The ground-state spin of spins 1 and 2 on an 8-site fragment of the kagome lattice

Sites 1, 4, 7, 8 have spin s = 2; sites 2, 3, 5, 6 have spin s = 1. H = Σ J Sᵢ·Sⱼ over 10 bonds:
J = 2 on 2–3, 5–6
J = 1 on 1–3, 1–4, 3–4, 4–5, 4–6, 6–7, 6–8, 7–8
Without diagonalizing, which total spin from 0 to 12 has the least energy E(S)? M is the total Sᶻ.

Bounds are rounded outwards (lower ones down, upper ones up). Differences and the percentage come from the printed bounds.

Lieb–Mattis fails on the loop 1–3–4–1, with its 3 antiferromagnetic bonds. A best collinear state turns 2, 4, 7 down and frustrates 1–3, 5–6, 6–8, for an energy −24 + 2×6 = −12 and |M| = 2. Others tie with it at |M| = 0.

S(A) sums the spins on the sites A, and a ⊗ b → c gives the sizes of two spins and of their sum. In a coupled state Sᵢ acts as gᵢS(A) (projection theorem), with g = 1 at first. Joining A to B adds the energy K times the product S(A)·S(B), where K = Σ J gᵢgⱼ over the bonds between them:
  S₂ with S₃, 1 ⊗ 1 → 0: product (0 − 2 − 2)/2 = −2, K = 2, energy −4.
  S₅ with S₆, 1 ⊗ 1 → 0: product (0 − 2 − 2)/2 = −2, K = 2, energy −4.
  S₁ with S₄, 2 ⊗ 2 → 0: product (0 − 6 − 6)/2 = −6, K = 1, energy −6.
  S₇ with S₈, 2 ⊗ 2 → 0: product (0 − 6 − 6)/2 = −6, K = 1, energy −6.
So min E ≤ −2×4 − 2×6 = −20, with S = 0. A matrix-product state certifies E(1) ≤ −20.417. Any sector with a lower bound above that is out.

Split H − 3.3M into solvable pieces, whose minima add up to a lower bound. M′ is a piece's own M:
  1.4 S₂·S₃ − 1.2M′ is least at 1 ⊗ 1 → 0: 1.4×(−2) − 1.2×0 = −2.8
  0.9 S₅·S₆ − 0.9M′ is least at 1 ⊗ 1 → 0: 0.9×(−2) − 0.9×0 = −1.8
  0.4 S₇·S₈ − 1.6M′ is least at 2 ⊗ 2 → 3: 0.4×0 − 1.6×3 = −4.8
  0.3 S₃·S(1,2) − 0.7M′ is least at 1 ⊗ 3 → 2: 0.3×(−4) − 0.7×2 = −2.6
  0.3 S₃·S(2,4) is least at 1 ⊗ 3 → 2: 0.3×(−4) = −1.2
  0.3 S₄·S(1,5) − 1.2M′ is least at 2 ⊗ 3 → 3: 0.3×(−3) − 1.2×3 = −4.5
  0.1 S₆·S(5,7,8) is least at 1 ⊗ 5 → 4: 0.1×(−6) = −0.6
  0.3 S₆·S(4,5,7,8) is least at 1 ⊗ 7 → 6: 0.3×(−8) = −2.4
  0.35 S(1,3,4)² − 1.4M′ is least at spin 1: 0.35×2 − 1.4×1 = −0.7
  0.35 S(4,5,6)² − 0.7M′ is least at spin 0: 0.35×0 − 0.7×0 = 0
  0.3 S(6,7,8)² − 1.7M′ is least at spin 2: 0.3×6 − 1.7×2 = −1.6
Bonds in several pieces get their full J: 0.7 + 0.3 = 1 on 1–3, 1–4, 3–4, 4–5, 4–6; 1.4 + 2×0.3 = 2 on 2–3; 0.9 + 0.7 + 0.3 + 0.1 = 2 on 5–6; 0.6 + 0.3 + 0.1 = 1 on 6–7; 0.6 + 0.4 = 1 on 7–8. The pieces' fields total 1.4 + 1.2 + 0.7 = 3.3 on 1, 3, 4; 1.2 + 0.7 = 1.9 on 2; 1.2 + 0.9 + 0.7 = 2.8 on 5; 1.7 + 0.9 + 0.7 = 3.3 on 6; 1.7 + 1.6 = 3.3 on 7, 8. The field missing on single spins costs at most 1.4×1 + 0.5×1 = 1.9. Subtract the squares' s(s+1) terms, 12.6. The sum is −2.8 − 1.8 − 4.8 − 2.6 − 1.2 − 4.5 − 0.6 − 2.4 − 0.7 − 1.6 − 1.9 − 12.6 = −37.5, so at M = S, E(S) ≥ −37.5 + 3.3S. That reaches −20.417 at S ≈ 5.18, and excludes S ≥ 6.

A moment bound minimizes ⟨H⟩ requiring only ⟨O†O⟩ ≥ 0 for spin polynomials O of a given degree (at degree 3, scalars and vectors on connected sites), and that S² acts as S(S+1) in the moments used. Optimality adds two facts about a sector's lowest state: ⟨[H, Sᵢ·Sⱼ×Sₖ]⟩ = 0, and ⟨[O, [H, O]]⟩ ≥ 0 for O = Σ c Sᵢ·Sⱼ. Certified bounds on E(S) (costs are for S = 1), with a dash where one wasn't run:
S | multiplets | degree 1 (22 moments, <0.1 s) ≥ | degree 2 (296, <0.1 s) ≥ | + optimality (296, 0.2 s) ≥ | + degree 3 (874, 0.7 s) ≥ | trial ≤
0 | 249 | −23.490 | −20.669 | −20.633 | −20.413 | −20.385
1 | 690 | −23.501 | −20.816 | −20.753 | −20.540 | −20.417
2 | 982 | −23.501 | −20.318 | −20.253 | −20.017 | −19.935
3 | 1081 | −23.315 | −19.321 | – | – | –
4 | 1003 | −22.593 | −17.824 | – | – | –
5 | 806 | −21.334 | −15.825 | – | – | –
The spins not listed are already excluded.

Degree 1 removes none; degree 2 removes S = 2 to 5; optimality removes none; degree 3 removes S = 0. E(1) is enclosed to 0.123 (0.60% of 20.417). So the ground state has S = 1, and not the collinear 0 or 2. The lowest level of another spin lies between −20.413 + 20.417 = 0.004 and −20.385 + 20.54 = 0.155 higher. In H − hM, no higher spin crosses before h = −20.017 + 20.417 = 0.4.

Uncertified mean ⟨Sᶻᵢ⟩ at M = S = 1 in the last relaxation (trial state in brackets): 0.82 (0.74) on {1}, 0.30 (0.16) on {2}, −0.24 (−0.13) on {3}, −0.43 (−0.52) on {4}, 0.42 (0.47) on {5}, −0.22 (−0.28) on {6}, 0.17 (0.28) on {7,8}. Over all sites they add up to M, apart from rounding.